A Peierls distortion of the extended Hubbard model of poly(vinylene sulfide)

An infinite chain of C2H2S units is modelled by one π orbital on each of the sites A, B (carbon); C (sulfur). Each cell's bonds, with the far end's cell offset in brackets, are of two types:
  α: A–B, with t = 2.6
  β: B–C, C–A(1), with t = 1.7
Each site has two bonds.

  H = Σ_bonds [−t T_ij + V q_i q_j] + Σ_sites (U/2) q_i²,

with T_ij = Σ_σ (c†_iσ c_jσ + h.c.) and q_i = n_i − Z_i. Here V = 3 and U = 8; Z = 1 on A and B; Z = 2 on C. Energies are in eV. There are n = 4/3 electrons per site, or 4 per cell, and e is the ground-state energy per site. A static distortion multiplies t by 1 + u on B–C, and by 1 − u on C–A(1), at an elastic cost Ku² per site, with |u| ≤ 1. For which K does the minimum of Φ = e(u) + Ku² provably lie at u ≠ 0, and where?

Bounds on e, Φ and |u| are rounded outwards (lower ones down, upper ones up), and the limits on K down. Gaps come from the printed numbers.

Lower bounds come from Anderson's argument. In a symmetry-averaged state equivalent terms have equal means, so one cell of H − μ Σ q_i has the same mean as any cluster operator h with the same total coefficient for each type of term. That mean is at least the lowest level of h over all particle numbers. The equivalent sites are A ~ B. At u ≠ 0 only the symmetries that keep the distortion count, so some types split. The coefficients are optimized on the sites A0 B0 C0 A1, and then on A0 B0 C0 A1 B1 C1 A2, there with T_ij and S_i·S_j allowed on further pairs (S_i the spin at i), in 3 s a point. Sites are named by position, so B1 is site B of cell 1. Upper bounds are from matrix-product states of bond dimension up to 56. The gap between the two is given relative to the energy 1.3615 that the undistorted trial state gains over uncorrelated sites, filled at random so as to minimize just the on-site terms. These have energy 0.

At u = 0, with sites numbered from 1 as listed, the coefficients on four sites, at μ = 3.37, round to
  h = −2.6 T_12 − 1.79 T_23 − 1.61 T_34 + 2.33 q_1² + 5.71 q_2² − 0.04 q_4² + 4 q_3² + 3 q_1 q_2 + 4.73 q_2 q_3 + 1.27 q_3 q_4 − 3.16 q_1 − 3.41 q_2 − 0.17 q_4 − 3.37 q_3.
With 0, 1, 2, … electrons the lowest levels are about 52.48, 28.91, 11.51, 2.32, −4.232, −4.229, −4.227, −2.81, 4.26. The proved minimum gives e ≥ −4.2325/3 ≥ −1.4109. A separate certificate, not shown, has less rounded coefficients, and its own minimum over all particle numbers gives −1.4098.

At u = 0.5, the coefficients on four sites, at μ = 3.35, round to
  h = −2.6 T_12 − 2.55 T_23 − 0.85 T_34 + 3.9 q_1² + 0.1 q_4² + 4 q_2² + 4 q_3² + 3 q_1 q_2 + 3 q_2 q_3 + 3 q_3 q_4 − 3.68 q_1 + 0.33 q_4 − 3.35 q_2 − 3.35 q_3.
The levels are about 52.40, 29.85, 12.88, 2.54, −4.380, −4.384, −4.382, −2.23, 4.30. The proved minimum gives e ≥ −4.3839/3 = −1.4613. A separate certificate with less rounded coefficients gives −1.4612.

The table's other lower bounds, including all those on 7 sites, come from separate certificates that are not shown. Unless stated otherwise, what follows uses the better lower bound in each row.
u | lower bound, 4 sites | lower bound, 7 sites | upper bound | gap
0 | −1.4098 | −1.3649 | −1.3615 | 0.25%
0.1 | −1.4245 | −1.3677 | – | –
0.2 | −1.4251 | −1.3760 | −1.3731 | 0.21%
0.3 | −1.4314 | −1.3900 | −1.3876 | 0.18%
0.4 | −1.4433 | −1.4095 | −1.4077 | 0.13%
0.5 | −1.4612 | −1.4344 | −1.4331 | 0.095%
0.6 | −1.4850 | −1.4646 | −1.4637 | 0.066%
0.8 | −1.5509 | −1.5397 | −1.5393 | 0.029%
1 | −1.6410 | −1.6330 | – | –

The lattice distorts if some trial state has Φ below the lower bound at u = 0:
  u = 0.2: (−1.3649 + 1.3731)/0.2² proves it for K < 0.205
  u = 0.3: (−1.3649 + 1.3876)/0.3² proves it for K < 0.252
  u = 0.4: (−1.3649 + 1.4077)/0.4² proves it for K < 0.267
  u = 0.5: (−1.3649 + 1.4331)/0.5² proves it for K < 0.272
  u = 0.6: (−1.3649 + 1.4637)/0.6² proves it for K < 0.274
  u = 0.8: (−1.3649 + 1.5393)/0.8² proves it for K < 0.272
So u ≠ 0 for every K < 0.274. The bound from four sites would reach K < 0.202. If the trial energy at u = 0 were exact, the limit would be 0.290.

A symmetry reverses u, and e is concave in u since H is linear in it. So between grid points e lies above the chords of the lower bounds. At K = 0.22 the best trial state has Φ ≤ −1.5393 + 0.22 × 0.8² ≤ −1.3985.
range of u | slope of the chord | Φ is at least | verdict
0 to 0.1 | −0.028 | −1.3658 | excluded
0.1 to 0.2 | −0.083 | −1.3673 | excluded
0.2 to 0.3 | −0.14 | −1.3702 | excluded
0.3 to 0.4 | −0.195 | −1.3743 | excluded
0.4 to 0.5 | −0.249 | −1.3794 | excluded
0.5 to 0.6 | −0.302 | −1.3854 | excluded
0.6 to 0.8 | −0.3755 | −1.3989 | possible
0.8 to 1 | −0.4665 | −1.4130 | possible
Solving for the crossings, and rounding outwards, leaves 0.78 ≤ |u| ≤ 1.

At K = 0.15, u = 0.8 gives Φ ≤ −1.4433, which leaves 0.79 ≤ |u| ≤ 1. At K = 0.4, u = 0 gives Φ ≤ −1.3615, which leaves |u| ≤ 0.18. At K = 1, u = 0 gives Φ ≤ −1.3615, which leaves |u| ≤ 0.08.